Critical couplings of the finite-range well 1/r + 1, from Birman–Schwinger traces

In the continuum in three dimensions, H = −∇² − g v(r) (ħ = 1, mass ½), with v(r) = 1/r + 1 for r < 1 and v = 0 beyond. Bound states with ℓ = 0 appear at couplings g₁ < g₂ < …. Bound the first two from the sums Tₙ = Σⱼ gⱼ⁻ⁿ, then repeat for ℓ = 1 and for ℓ = 2.

Bounds are rounded outwards (lower ones down, upper ones up). Percentages come from the printed numbers.

At zero energy the radial function is f, with f″ + 2f′/r = −g v f and f(0) = 1. It joins 1/r at r = 1 when the Jost function D(g) = f(1) + f′(1) vanishes. In f = Σ(−g)ⁿfₙ, with f₀ = 1, the step from v fₙ to fₙ₊₁ turns r^p into r^(p+2)/((p + 2)(p + 3)). With D = Σ(−g)ⁿdₙ, so that dₙ₊₁ = ∫₀¹ r v fₙ dr:

v f₀ = 1/r + 1
f₁ = r/2 + r²/6
d₁ = 1 + 1/2 = 3/2 = 1.5
v f₁ = 1/2 + 2r/3 + r²/6
f₂ = r²/12 + r³/18 + r⁴/120
d₂ = 1/4 + 2/9 + 1/24 = 37/72 ≈ 0.5138889
v f₂ = r/12 + 5r²/36 + 23r³/360 + r⁴/120
f₃ = r³/144 + r⁴/144 + 23r⁵/10800 + r⁶/5040
d₃ = 1/36 + 5/144 + 23/1800 + 1/720 = 23/300 ≈ 0.07666667
v f₃ = r²/144 + r³/72 + 49r⁴/5400 + 11r⁵/4725 + r⁶/5040
f₄ = r⁴/2880 + r⁵/2160 + 7r⁶/32400 + 11r⁷/264600 + r⁸/362880
d₄ = 1/576 + 1/360 + 49/32400 + 11/33075 + 1/40320 = 81077/12700800 ≈ 0.006383614
d₅ = 77473/228614400

Decimals are shown rounded, and later steps use unrounded values. D is the determinant Π(1 − g/gⱼ) of a positive kernel, so T₁ = d₁, T₂ = d₁T₁ − 2d₂, and so on by Newton's identities:

T₂ = 9/4 − 37/36 = 11/9 ≈ 1.222222
T₃ = 11/6 − 37/48 + 23/100 = 517/400 = 1.2925
T₄ = 1551/800 − 407/648 + 23/200 − 81077/3175200 = 444569/317520 ≈ 1.400129
T₅ ≈ 1.521815

Positivity means Tₙ^(−1/n) < g₁ < Tₙ₋₁/Tₙ. By Bonferroni's inequalities, the first zero of D cut off at order n is a lower bound for odd n and an upper one for even n. A validated node count gives 0.9194707 < g₁ < 0.9194708, and brackets give each printed bound's relative error, from the middle of that interval.

n | Tₙ^(−1/n) | Tₙ₋₁/Tₙ | zero at order n
1 | 0.666 (28%) | none | 0.666 (28%)
2 | 0.904 (1.7%) | 1.228 (34%) | 1.031 (12%)
3 | 0.9180 (0.16%) | 0.946 (2.9%) | 0.9136 (0.64%)
4 | 0.91930 (0.019%) | 0.9232 (0.41%) | 0.91977 (0.033%)
5 | 0.919448 (0.0025%) | 0.92004 (0.062%) | 0.919460 (0.0012%)

Four traces also define a 2×2 Ritz problem, (T₁ − gT₂)(T₃ − gT₄) = (T₂ − gT₃)², or g² − 12.78401g + 10.92836 = 0. Its roots G₁ ≈ 0.92123 and G₂ ≈ 11.863 give g₁ ≤ 0.9213, 2.0 times closer than T₃/T₄, and g₂ ≤ 11.87. Taking G₂⁻⁴ ≈ 0.0000505 out of T₄ raises that trace's bound from 0.9193015 to g₁ ≥ 0.9193098, which removes 4.9% of its error. Taking G₁⁻² ≈ 1.1783 out of T₂ gives g₂ ≥ 4.77, which is 15% below the node count's g₂ ≈ 5.6201.

For ℓ = 1, the divisor is (p + 2)(p + 5) and D = f(1) + f′(1)/3:
v f₀ = 1/r + 1
f₁ = r/4 + r²/10
d₁ = 1/3 + 1/6 = 1/2 = 0.5
v f₁ = 1/4 + 7r/20 + r²/10
f₂ = r²/40 + 7r³/360 + r⁴/280
d₂ = 1/24 + 7/180 + 1/120 = 4/45 ≈ 0.08888889
v f₂ = r/40 + 2r²/45 + 29r³/1260 + r⁴/280
f₃ = r³/720 + r⁴/630 + 29r⁵/50400 + r⁶/15120
d₃ = 1/360 + 1/270 + 29/18900 + 1/5040 = 23/2800 ≈ 0.008214286
v f₃ = r²/720 + r³/336 + 109r⁴/50400 + 97r⁵/151200 + r⁶/15120
f₄ = r⁴/20160 + r⁵/13440 + 109r⁶/2721600 + 97r⁷/10584000 + r⁸/1330560
d₄ = 1/8640 + 1/5040 + 109/907200 + 97/3175200 + 1/362880 = 5939/12700800 ≈ 0.0004676083
T₂ = 1/4 − 8/45 = 13/180 ≈ 0.07222222
T₃ = 13/360 − 2/45 + 69/2800 = 137/8400 ≈ 0.01630952
T₄ = 137/16800 − 13/2025 + 23/5600 − 5939/3175200 = 12611/3175200 ≈ 0.003971718
Then g² − (4617720/119141)g + 140.9741 = 0, so 3.983 ≤ g₁ ≤ 4.064 and, from T₂, 9.2 ≤ g₂ ≤ 34.7.

For ℓ = 2, the divisor is (p + 2)(p + 7) and D = f(1) + f′(1)/5:
v f₀ = 1/r + 1
f₁ = r/6 + r²/14
d₁ = 1/5 + 1/10 = 3/10 = 0.3
v f₁ = 1/6 + 5r/21 + r²/14
f₂ = r²/84 + 5r³/504 + r⁴/504
d₂ = 1/60 + 1/63 + 1/280 = 13/360 ≈ 0.03611111
v f₂ = r/84 + 11r²/504 + r³/84 + r⁴/504
f₃ = r³/2016 + 11r⁴/18144 + r⁵/4200 + r⁶/33264
d₃ = 1/1260 + 11/10080 + 1/2100 + 1/15120 = 367/151200 ≈ 0.002427249
v f₃ = r²/2016 + 5r³/4536 + 383r⁴/453600 + 223r⁵/831600 + r⁶/33264
f₄ = r⁴/72576 + r⁵/45360 + 383r⁶/29937600 + 223r⁷/69854400 + r⁸/3459456
d₄ = 1/40320 + 1/22680 + 383/13608000 + 223/29106000 + 1/1330560 = 55247/523908000 ≈ 0.0001054517
T₂ = 9/100 − 13/180 = 4/225 ≈ 0.01777778
T₃ = 2/375 − 13/1200 + 367/50400 = 449/252000 ≈ 0.001781746
T₄ = 449/840000 − 13/20250 + 367/504000 − 55247/130977000 = 521069/2619540000 ≈ 0.0001989162
Then g² − 77.41705g + 604.0721 = 0, so 8.420 ≤ g₁ ≤ 8.81 and, from T₃, 14.6 ≤ g₂ ≤ 68.7.

In these two cases node counts give g₁ ≈ 3.9953 and 8.4902, and g₂ ≈ 12.300 and 20.430, so g₂/g₁ goes from 6.11 to 3.08 and 2.41. Bargmann's 1/T₁ now falls short of g₁ by 50% and 61%, and T₂^(−1/2) by 6.9% and 12%. These intervals don't order the second ℓ = 0 level and the first ℓ = 2 level, which the node count puts at g ≈ 5.6201 and 8.4902.